Driven two-mode Jaynes–Cummings model with a Stark term: lowest level of a sector

A doublet (σz = ±1, σ₊ = σ₋† = |↑⟩⟨↓|) couples to untruncated oscillators a and b. In units of a's quantum,
H = a†a + 1.5b†b + 0.5σz + 0.5σz a†a + 0.2(abσ₊ + a†b†σ₋) + 0.25(σ₊ + σ₋).
Enclose the lowest energy E among the states that H connects to |0,0,↓⟩ (no quanta in a, none in b).

Bounds are rounded outwards (lower ones down, upper ones up). Gaps, misses and percentage errors come from the printed numbers.

abσ₊ annihilates |0,0,↓⟩, and σ₊ and a†b†σ₋ alternately generate |0,0,↓⟩, |0,0,↑⟩, |1,1,↓⟩, |1,1,↑⟩, |2,2,↓⟩, …. In this chain d(n) = ⟨n|H|n⟩ and β(n) = ⟨n−1|H|n⟩², counting sites from 0.
|j,j,↓⟩: d(2j) = j + 1.5j − 0.5 − 0.5j = 2j − 0.5, β(2j) = 0.04j².
|j,j,↑⟩: d(2j+1) = j + 1.5j + 0.5 + 0.5j = 3j + 0.5, β(2j+1) = 0.0625.
Thus d = −0.5, 0.5, 1.5, 3.5, 3.5, 6.5, 5.5, 9.5, … and β = 0, 0.0625, 0.04, 0.0625, 0.16, 0.0625, 0.36, 0.0625, ….

For any weight q > 0, a link can lower the energy by at most qψ(n)² + (β/q)ψ(n−1)², by a completed square. So H ≥ diag R, with R(n) = d(n) − q(n) − β(n+1)/q(n+1) and q(0) = 0. The weights q(2j) = j and q(2j+1) = 1 give
R(2j) = 2j − 0.5 − j − 0.0625 = j − 0.5625,
R(2j+1) = 3j + 0.5 − 1 − 0.04(j+1) = 2.96j − 0.54.
So R = −0.5625, −0.54, 0.4375, 2.42, 1.4375, … and E ≥ R(0) = −0.5625.

Now keep sites 0 to 3 exact. For the tail, q(2j) = 1.6j and q(2j+1) = 2.5 give
R(2j) = 2j − 0.5 − 1.6j − 0.025 = 0.4j − 0.525,
R(2j+1) = 3j + 0.5 − 2.5 − 0.025(j+1) = 2.975j − 2.025.
Beyond site 3, R(n) ≥ R(4) = 0.275 ≥ x = −0.5602, so there the pivots of H − x, eliminated inwards by p(n) = d(n) − x − β(n+1)/p(n+1), are at least q(n). From q(4) = 3.2, rounding down:
p(3): 4.0602 − 0.16/3.2 → 4.0102
p(2): 2.0602 − 0.0625/4.0102 → 2.0446
p(1): 1.0602 − 0.04/2.0446 → 1.0406
p(0): 0.0602 − 0.0625/1.0406 → 0.0001
All are positive, so E ≥ −0.5602. The state ψ = (50, −12, 1) has Σψ² = 2645 and Σdψ² = −1250 + 72 + 1.5 = −1176.5, and the links subtract 2(600√0.0625 + 12√0.04) ≥ 304.8, so ⟨H⟩ ≤ (−1176.5 − 304.8)/2645 ≤ −0.56.

The coupling lowers the level by S = d(0) − E ≈ 0.0601. Each row is a separate certificate, whose pivots keep more digits than the worked ones.
last site kept | lower (pivots) | upper (chain cut there) | gap/S | time
1 | −0.5604 | −0.5590 | 0.023 | 3 ms
2 | −0.560073 | −0.560059 | 2.3e-4 | 2 ms
3 | −0.56006715 | −0.56006704 | 1.8e-6 | 3 ms
4 | −0.5600671229 | −0.5600671223 | 1.0e-8 | 3 ms

The bound −0.5625 misses by 4.0% of S, of which 72% is ⟨R⟩ − R(0) and 28% the dropped squares. Uncertified, ⟨a†a⟩ ≈ 5.24e-4, ⟨b†b⟩ ≈ 5.24e-4 and ⟨σz⟩ ≈ −0.891.

Second-order perturbation theory about site 0 gives −0.5 − 0.0625/1 ≈ −0.562500, which is too low by 4.0% of S. Fourth order adds (0.0625/1²)(0.0625/1 − 0.04/2) ≈ 0.002656, and the sum, −0.559844, is too high by 0.37% of S.

With the couplings scaled by λ, new round weights, and the miss and S taken from each row's upper bound:
λ | bound from the least R | E | its miss/S
0.25 | −0.50625 | [−0.50390, −0.50389] | 61%
0.5 | −0.52500 | [−0.51547, −0.51546] | 62%
1.5 | −0.6875 | [−0.6295, −0.6294] | 45%
2 | −0.7500 | [−0.7185, −0.7184] | 14%
3 | −0.9500 | [−0.9387, −0.9386] | 2.6%